Delsarte–Yudin bounds for 76 particles on the sphere S³ with the Coulomb repulsion 1/r

N = 76 classical particles lie on the unit sphere in ℝ⁴, and r is the chord between two. The energy E sums 1/r over all 2850 pairs, and E₀ is its minimum.

Bounds are rounded outwards (lower ones down, upper ones up). Gaps come from the printed bounds, and shares of the gap are rounded so that they add up.

With t = x·y = 1 − r²/2, a pair has f(t) = 1/(2 − 2t)^(1/2). The zonal polynomials of S³ are P₁ = t, P₂ = (4t² − 1)/3, P₃ = 2t³ − t, P₄ = (16t⁴ − 12t² + 1)/5, P₅ = (16t⁵ − 16t³ + 3t)/3, P₆ = (64t⁶ − 80t⁴ + 24t² − 1)/7, … By the addition theorem, each structure factor S_k = 1 + (1/38) Σ_pairs P_k(t) is a sum of squares. For h = Σ c_k P_k,
E = 2888 c₀ − 38 h(1) + Σ_pairs (f − h) + 38 Σ_(k≥1) c_k S_k,
so E₀ ≥ 2888 c₀ − 38 h(1) if h ≤ f and c₁, c₂, … ≥ 0.

Where should h touch f? The uniform moments are ⟨t^j⟩ = 0, 1/4, 0, 1/8, 0, 5/64, 0, 7/128, 0, … If S₁ to S_m vanished, a particle's 75 partners would have Σ t^j = 76⟨t^j⟩ − 1 = −1, 18, −1, 17/2, −1, 79/16, −1, 101/32, −1, … up to j = m. Rule m, the Gauss or Radau quadrature for these sums, puts w partners at each root t of a polynomial. As f's derivatives are nonnegative, its Hermite interpolant there is an h ≤ f. Each has c_k ≥ 0, and proves E₀ ≥ 38 Σ w f. The last column is the rule's own 1 + Σ w P_(m+1)(t), which no real configuration can make negative. All entries are calculated from the unrounded t and w.
m | polynomial | t (w) | f(t) | lower bound | S_(m+1)
1 | 75t + 1 | −0.013 (75) | 0.7024 | 2001 | −24
2 | (t + 1)(74t − 17) | −1 (14.82), 0.230 (60.18) | 0.5000, 0.8057 | 2123 | −26
3 | 71t² + 3t − 17 | −0.511 (36.9), 0.469 (38.1) | 0.5753, 0.9701 | 2211.0 | −13
4 | (t + 1)(102t² − 28t − 17) | −1 (5.21), −0.293 (41.12), 0.568 (28.66) | 0.5000, 0.6217, 1.076 | 2242.4 | −14
5 | 62t³ + 6t² − 29t − 1 | −0.717 (18.06), −0.034 (36.75), 0.655 (20.19) | 0.5396, 0.6953, 1.204 | 2264.7 | −8.1
6 | (t + 1)(224t³ − 54t² − 84t + 9) | −1 (2.36), −0.559 (23.79), 0.103 (32.64), 0.697 (16.2) | 0.5000, 0.5664, 0.7467, 1.284 | 2273.54 | −7.6
7 | 184t⁴ + 40t³ − 123t² − 15t + 9 | −0.822 (9.5), −0.354 (25.38), 0.231 (26.99), 0.728 (13.14) | 0.5239, 0.6076, 0.8062, 1.356 | 2278.72 | −3.9
8 | (t + 1)(240t⁴ − 16t³ − 144t² + 6t + 9) | −1 (1.16), −0.717 (13.28), −0.245 (24.76), 0.289 (23.84), 0.740 (11.96) | 0.5000, 0.5396, 0.6338, 0.8385, 1.386 | 2280.201 | −1.5
9 | 112t⁵ + 80t⁴ − 80t³ − 48t² + 9t + 3 | −0.917 (3.34), −0.643 (13.74), −0.201 (23.48), 0.305 (22.73), 0.742 (11.71) | 0.5107, 0.5517, 0.6453, 0.8481, 1.392 | 2280.436 | 4.9
At m = 10, the rule has a root outside (−1, 1). Rule 9 has S₁₁ = 6.2, S₁₂ = −3.8, S₁₃ = −1.3, S₁₄ = 2.0, S₁₅ = 0.28.

For an explicit h of degree 5, round the nodes to −0.7, −0.7, 0, 0, 0.7, 0.7 (doubled where h is tangent). Calculated unrounded and shown to 4 decimals, f's divided differences are
order 0: 0.5423, 0.5423, 0.7071, 0.7071, 1.291, 1.291
order 1: 0.1595, 0.2354, 0.3536, 0.8341, 2.1517
order 2: 0.1084, 0.1688, 0.6865, 1.8822
order 3: 0.0862, 0.3698, 1.7081
order 4: 0.2026, 0.9559
order 5: 0.5381
h = 0.5423 + 0.1595(t + 0.7) + 0.1084(t + 0.7)² + 0.0862(t + 0.7)²t + 0.2026(t + 0.7)²t² + 0.5381(t + 0.7)²t²(t − 0.7)
= 0.7071 + 0.3536t + 0.1438t² + 0.1061t³ + 0.5792t⁴ + 0.5381t⁵
= 0.8155 + 0.5748 P₁ + 0.4337 P₂ + 0.3221 P₃ + 0.181 P₄ + 0.1009 P₅.
Here f − h = (t + 0.7)²t²(t − 0.7)² f⁽⁶⁾(ξ)/720 ≥ 0, h(1) = 2.428 and E₀ ≥ 2262.

Rule 9 violates S₁₂ ≥ 0. Linear programs go further, with h ≤ f proved in interval arithmetic.
degree | k > 9 held at S_k ≈ 0 | nearest shells t (w) with w ≥ 0.01, uncertified | lower bound | next S_k ≤ −0.002 (k ≤ 28) | seconds
12 | 12 | −0.182 (22.23), 0.309 (22.39), 0.742 (11.66) | 2280.465 | S₁₃ = −4.5 | 0.1
13 | 12, 13 | −0.079 (13.85), 0.32 (21.07), 0.743 (11.56) | 2280.526 | S₁₄ = −2.7 | 0.1
14 | 12, 13, 14 | 0.038 (10.07), 0.334 (19.08), 0.744 (11.47) | 2280.568 | S₁₅ = −1.9 | 0.1
15 | 12, 13, 14, 15 | 0.127 (10.36), 0.351 (16.37), 0.744 (11.4) | 2280.595 | S₁₉ = −1.2 | 0.1
28 | 12, 13, 14, 15, 19, 23, 24 | 0.152 (10.51), 0.356 (15.39), 0.744 (11.38) | 2280.599 | – | 0.1

The best of 1000 numerical descents has, numerically, 20 kinds of site, with t from −1 to 0.792. Its verified energy gives 2280.599 ≤ E₀ ≤ 2281.184. Random positions average 2419.2, so the correlation energy (the amount that the upper bound saves) is 138.0. Relative to the correlation energy, the gap is 203% at degree 1, 115% at 2, 51% at 3, 28% at 4, 12% at 5, 5.5% at 6, 1.8% at 7, 0.71% at 8, 0.54% at 9, 0.52% at 12, 0.48% at 13, 0.45% at 14, 0.43% at 15 and 0.42% at 28.

Of the remaining gap of 0.585, Σ (f − h) supplies 35.6% (all shares are uncertified, and from unrounded values). Here the trial's pairs are assigned to the relaxed optimum's nearest shell in t, for the first 7 of 9:
r | partners, relaxed | partners, trial | share of gap
0.715 | 11.4 | 11.79 | 31.3%
1.135 | 15.4 | 15 | 3.6%
1.302 | 10.5 | 10.63 | 0.2%
1.514 | 3.74 | 6.95 | under 0.1%
1.583 | 16.1 | 11.53 | under 0.1%
1.704 | 5.12 | 6.68 | under 0.1%
1.832 | 4.85 | 2.95 | under 0.1%
The S_k supply 64.4%, with 13.6% from those that the next table leaves out. Forbidding P_k at degree 28 adds the last column to the relative gap. A 0 means zero within the solvers' tolerance.
k | c_k | relaxed S_k | trial S_k | share of gap | loss
1 | 0.604 | 0 | 0 | 0% | 489%
2 | 0.497 | 0 | 3.6×10⁻⁵ | 0.1% | 174%
6 | 0.115 | 0 | 0.014 | 10.1% | 11%
7 | 0.0583 | 0 | 0.016 | 6.0% | 4.5%
8 | 0.0232 | 0 | 0.040 | 6.0% | 0.87%
9 | 0.00553 | 0 | 0.56 | 20.3% | 0.068%
10 | 0 | 6.6 | 6.1 | 0% | 0
11 | 0 | 1.3 | 0.29 | 0% | 0
12 | 0.00154 | 0 | 0.82 | 8.3% | 0.076%

No slack term can exceed the gap, so a ground state has every r ≥ 0.33 (by interval bounds on the last f − h; the trial's least is 0.646) and S₁ ≤ 0.585/(38c₁) ≤ 0.026, or |Σx| ≤ 1.5.